Quantum free energy of scalar vibrations on the rutile net with two types of bond at T = 1/2

The infinite rutile net has sites A to F in each cell (r₁,r₂,r₃). With a bare letter meaning cell 0, the bonds of type 1 are the translates of A–B(1,0,0), A–C(0,−1,0), A–D, A–D(0,0,−1), A–E, A–E(0,0,−1), B–F, B–F(0,0,−1), C–F and C–F(0,0,−1); those of type 2 are the translates of D–F(1,−1,0) and E–F. Each site has one displacement u, with mass 1 on A, B, C, F and 4 on D, E and a pinning energy (1/2)u². Bonds have energy ½κ(u − u′)², with κ = 2 on type 1 and 1 on type 2. With ħ and Boltzmann's constant 1, bound W, the excess of the quantum over the classical free energy per mode.

Bounds are rounded outwards (lower ones down, upper ones up), and the gaps between them come from the printed numbers.

W is the mean of g = T ln(sinh y/y), y = √x, over the eigenvalues x = ω² of D, the matrix of force constants with each row divided by the mass of its site. As a sum of T ln(1 + x/ν²) over Matsubara frequencies ν, g(x) has derivatives of alternating sign. The absolute entries of D map the site weights (5, 3, 3, 1, 1, 5) to (85, 51, 51, 31/4, 31/4, 81), at most 17 times as much, so x ≤ 17, and pinning gives x ≥ 1/4.

Site A has four springs of 2 to mass 4 and two springs of 2 to mass 1, so Dᵢᵢ = 13 and (D²)ᵢᵢ = 13² + 4×1 + 2×4 = 181.
Each of the two sites B and C has three springs of 2 to mass 1, so Dᵢᵢ = 7 and (D²)ᵢᵢ = 7² + 3×4 = 61.
Each of the two sites D and E has two springs of 2 to mass 1 and one spring of 1 to mass 1, so Dᵢᵢ = 3/2 and (D²)ᵢᵢ = (3/2)² + 2×1 + 1/4 = 9/2.
Site F has four springs of 2 to mass 1 and two springs of 1 to mass 4, so Dᵢᵢ = 11 and (D²)ᵢᵢ = 11² + 4×4 + 2×1/4 = 275/2.

For k = 0, 1, …, the moments mₖ = ⟨xᵏ⟩ begin 1, 41/6, 899/12, 11515/12, 209083/16, 2934501/16, 502860341/192, 7262980385/192. The means of (17 − x)xᵏ begin 61/6, 165/4, 314, 155771/48, 309955/8, 95777863/192. Those of (x − 1/4)xᵏ begin 79/12, 1757/24, 45161/48, 307867/24, 11528921/64, 247028419/96, and with both factors 929/24, 4859/16, 152003/48, 7283149/192.

A Gauss, Radau or Lobatto rule replaces the spectrum by a few weighted nodes with the same moments up to order K, fixing none, one or both ends of x's range as nodes. The others are the roots of a polynomial that is orthogonal under the weight which vanishes at those ends. The rule integrates a Hermite interpolant of g, whose remainder has one sign, so rules with a node at 1/4 give lower bounds and the others upper bounds.
K = 1: Lobatto gives (122/201) g(1/4) + (79/201) g(17) ≈ 0.0125 + 0.3956, so W ≥ 0.408.
   Gauss gives g(41/6), so W ≤ 0.478.
K = 2: Radau gives 0.3944 g(1/4) + 0.6056 g(1757/158) ≈ 0.0081 + 0.4348, so W ≥ 0.4429.
   Radau gives 0.7855 g(495/122) + 0.2145 g(17) ≈ 0.2368 + 0.2159, so W ≤ 0.4527.
K = 3: Lobatto gives 0.3027 g(1/4) + 0.55669 g(7.8455) + 0.1406 g(17) ≈ 0.00625 + 0.29899 + 0.14152, so W ≥ 0.4467.
   Gauss, from the roots of 4064x² − 64462x + 136029, gives 0.60116 g(2.5062) + 0.39884 g(13.356) ≈ 0.1165 + 0.3320, so W ≤ 0.4485.
K = 4: Radau, from the roots of 384536x² − 7175238x + 24834671, gives 0.2000 g(1/4) + 0.47185 g(4.5905) + 0.328192 g(14.0690) ≈ 0.00413 + 0.15890 + 0.28474, so W ≥ 0.44777.
   Radau, from the roots of 858684x² − 11543422x + 20315349, gives 0.53646 g(2.0825) + 0.383730 g(11.3606) + 0.079807 g(17) ≈ 0.08738 + 0.28034 + 0.08033, so W ≤ 0.44805.

Gaps are relative to the last row's midpoint, W ≈ 0.448.
K | W ≥ | W ≤ | gap/W
5 | 0.447859 | 0.447914 | 0.012%
6 | 0.4478928 | 0.4479021 | 0.0021%
7 | 0.4478979 | 0.4478997 | 0.00040%
8 | 0.44789908 | 0.44789937 | 6.5×10⁻⁵%
These rules and 16 exact moments took 0.3 s. The Wigner–Kirkwood series begins 41/72 − 899/4320 + 329/1944 − 29869/172800 ≈ 0.3577. At K = 8, knowing only x ≤ 34 gives W ≤ 0.44789951, and having no ceiling W ≤ 0.44789970, which multiply the gap by 1.5 and 2.1. A floor of 0 in place of 1/4 gives W ≥ 0.44789906, which multiplies it by 1.07.

The derivatives of √x and ln x alternate too, so the K = 8 rules put the zero-point energy per mode at 1.1887 ≤ ⟨ω⟩/2 ≤ 1.1907. Applied to T ln(2 sinh y), which includes the classical T ln(ω/T), they give the whole free energy per mode, 1.1637 ≤ f ≤ 1.1695.